Order of two Bloch levels at X in a simple cubic lattice with space group Pm3̄m

A particle in the infinite continuum has H = −∇² + V, with

V = −0.4 C₁ + 0.8 C₂
C₁ = cos x + cos y + cos z
C₂ = cos x cos y cos z

Lengths are in units of a/2π and energies of (2πħ/a)²/2m, for a cube of side a. Reciprocal vectors G = (h, j, l) have integer entries, and |G|² = h² + j² + l².

At Bloch vector k = (1/2, 0, 0), sector A is even under (x, y, z) → (−x, y, z), (x, −y, z) and (x, −z, −y). Sector B is even under (x, −z, −y) and (x, y, −z), and odd under (−x, y, z). Bound their lowest levels, E_A and E_B, and Δ = E_B − E_A.

Bounds are rounded outwards (lower ones down, upper ones up). Percentages, and bounds on Δ for this V, come from the printed numbers.

Term by term V ≥ −(0.4×3 + 0.8×1) = −2, and subdividing the cell proves V ≥ v = −1.21.

Sector A has symmetrized waves of kinetic energy 0.25, 1.25, 2.25, …, of which nine are needed.

function | kinetic energy t | mean square
f₁ = cos(x/2) | 0.25 | 1/2
f₂ = cos(x/2) cos y + cos(x/2) cos z | 1.25 | 1/2
f₃ = cos(3x/2) | 2.25 | 1/2
f₄ = cos(x/2) cos y cos z | 2.25 | 1/8
f₅ = cos(3x/2) cos y + cos(3x/2) cos z | 3.25 | 1/2
f₆ = cos(3x/2) cos y cos z | 4.25 | 1/8
f₇ = cos(x/2) cos 2y + cos(x/2) cos 2z | 4.25 | 1/2
f₈ = cos(x/2) cos 2y cos z + cos(x/2) cos y cos 2z | 5.25 | 1/4
f₉ = cos(3x/2) cos 2y cos z + cos(3x/2) cos y cos 2z | 7.25 | 1/4

C₁f₁ = (1/2) f₁ + f₂ + (1/2) f₃
C₂f₁ = (1/2) f₄ + (1/2) f₆
Vf₁ = −0.2 f₁ − 0.4 f₂ − 0.2 f₃ + 0.4 f₄ + 0.4 f₆
C₁f₂ = f₁ + (1/2) f₂ + 2 f₄ + (1/2) f₅ + (1/2) f₇
C₂f₂ = (1/4) f₂ + (1/4) f₅ + (1/4) f₈ + (1/4) f₉
Vf₂ = −0.4 f₁ − 0.8 f₄ − 0.2 f₇ + 0.2 f₈ + 0.2 f₉

So f₁ has energy θ = 0.25 − 0.2 = 0.05, and squared couplings (after normalization) w₂ = 0.4² = 0.16, w₃ = 0.2² = 0.04, w₄ = 0.4²/4 = 0.04 and w₆ = 0.4²/4 = 0.04. Orthogonal to f₁ and f₂, H ≥ t + v ≥ 2.25 − 1.21 = 1.04. So E = −0.122 is a lower bound if the Schur complement of H − E on f₁ and f₂ is nonnegative. Each other function lowers that by at most the product of its couplings over t + v − E, which leaves 1/2 × [[a, b], [b, c]], with
a = 0.172 − 0.08/1.162 − 0.04/3.162 ≥ 0.0905
c = 1.372 − 0.16/1.162 − 0.04/3.162 − 0.02/4.162 − 0.02/6.162 ≥ 1.2136
|b| = |−0.4 + 0.08/1.162| ≤ 0.3312
As a > 0 and ac ≥ b², E_A ≥ −0.122. From above, f₁ + u f₂ has energy (0.05 − 0.8 u + 1.25 u²)/(1 + u²), and u = 0.3 gives E_A ≤ −0.071.

Sector B starts at t = 0.25, 1.25, 2.25, …, of which nine are needed.

function | t | mean square
g₁ = sin(x/2) | 0.25 | 1/2
g₂ = sin(x/2) cos y + sin(x/2) cos z | 1.25 | 1/2
g₃ = sin(3x/2) | 2.25 | 1/2
g₄ = sin(x/2) cos y cos z | 2.25 | 1/8
g₅ = sin(3x/2) cos y + sin(3x/2) cos z | 3.25 | 1/2
g₆ = sin(3x/2) cos y cos z | 4.25 | 1/8
g₇ = sin(x/2) cos 2y + sin(x/2) cos 2z | 4.25 | 1/2
g₈ = sin(x/2) cos 2y cos z + sin(x/2) cos y cos 2z | 5.25 | 1/4
g₉ = sin(3x/2) cos 2y cos z + sin(3x/2) cos y cos 2z | 7.25 | 1/4

C₁g₁ = −(1/2) g₁ + g₂ + (1/2) g₃
C₂g₁ = −(1/2) g₄ + (1/2) g₆
Vg₁ = 0.2 g₁ − 0.4 g₂ − 0.2 g₃ − 0.4 g₄ + 0.4 g₆
C₁g₂ = g₁ − (1/2) g₂ + 2 g₄ + (1/2) g₅ + (1/2) g₇
C₂g₂ = −(1/4) g₂ + (1/4) g₅ − (1/4) g₈ + (1/4) g₉
Vg₂ = −0.4 g₁ − 0.8 g₄ − 0.2 g₇ − 0.2 g₈ + 0.2 g₉

Here θ = 0.25 + 0.2 = 0.45, and w₂ = 0.4² = 0.16, w₃ = 0.2² = 0.04, w₄ = 0.4²/4 = 0.04 and w₆ = 0.4²/4 = 0.04. Keeping g₁ and g₂, with E = 0.103 below 2.25 − 1.21:
a = 0.347 − 0.08/0.937 − 0.04/2.937 ≥ 0.248
c = 1.147 − 0.16/0.937 − 0.04/2.937 − 0.02/3.937 − 0.02/5.937 ≥ 0.9541
|b| = |−0.4 − 0.08/0.937| ≤ 0.4854
As a > 0 and ac ≥ b², E_B ≥ 0.103. From above, g₁ + u g₂ has energy (0.45 − 0.8 u + 1.25 u²)/(1 + u²), and u = 0.41 gives E_B ≤ 0.285.

So far 0.174 ≤ Δ ≤ 0.407, which already puts A lower. Now let P project on a sector's n functions of least kinetic energy, listed above or not. Ritz's upper bound ignores the rest. Schur's lower bound keeps the couplings to them, but lowers V to −1.21 among them. Aronszajn's lowers W = V + 1.21 ≥ 0 to WP(PWP)⁻¹PW, and also bounds the second level, which Temple's inequality needs.

sector | n | Ritz (upper) | Schur | Aronszajn | Temple | (upper − best lower)/splitting | time
A | 1 | 0.05 | −0.39 | −0.31 | −0.71 | 116% | 4 ms
A | 4 | −0.091 | −0.108 | −0.107 | −0.133 | 5.1% | 4 ms
A | 10 | −0.10246 | −0.10304 | −0.10302 | −0.10547 | 0.18% | 4 ms
A | 22 | −0.1029434 | −0.1029461 | −0.1029460 | −0.1029711 | 0.00084% | 5 ms
B | 1 | 0.45 | −0.23 | −0.14 | −1.84 | 190% | 4 ms
B | 4 | 0.221 | 0.203 | 0.204 | 0.171 | 5.5% | 5 ms
B | 10 | 0.20876 | 0.20774 | 0.20777 | 0.20304 | 0.32% | 5 ms
B | 22 | 0.2079017 | 0.2078981 | 0.2078982 | 0.2078607 | 0.0011% | 5 ms

Hence 0.3108416 ≤ Δ ≤ 0.3108477, and A is lower. Among all the levels at this k (uncertified), E_A is band 1 and E_B is band 2.

First-order perturbation theory gives Δ = 0.4. Second order gives 0.05 − 0.16/1 − 0.08/2 − 0.04/4 ≈ −0.160 for A, which is provably too low, by about 18% of |Δ|. For B it gives 0.45 − 0.16/1 − 0.08/2 − 0.04/4 ≈ 0.240, which is provably too high, by about 10% of |Δ|.

By Hellmann–Feynman, ⟨C⟩ is a level's slope in that term's amplitude. The means in the converged states are uncertified, and the last column is proved.

term | mean in f₁ | in state A | in g₁ | in state B | Δ without the term
C₁ | 1/2 | 1.08 | −1/2 | 0.44 | [−0.000001, 0.000001]
C₂ | 0 | −0.03 | 0 | −0.13 | [0.396, 0.397]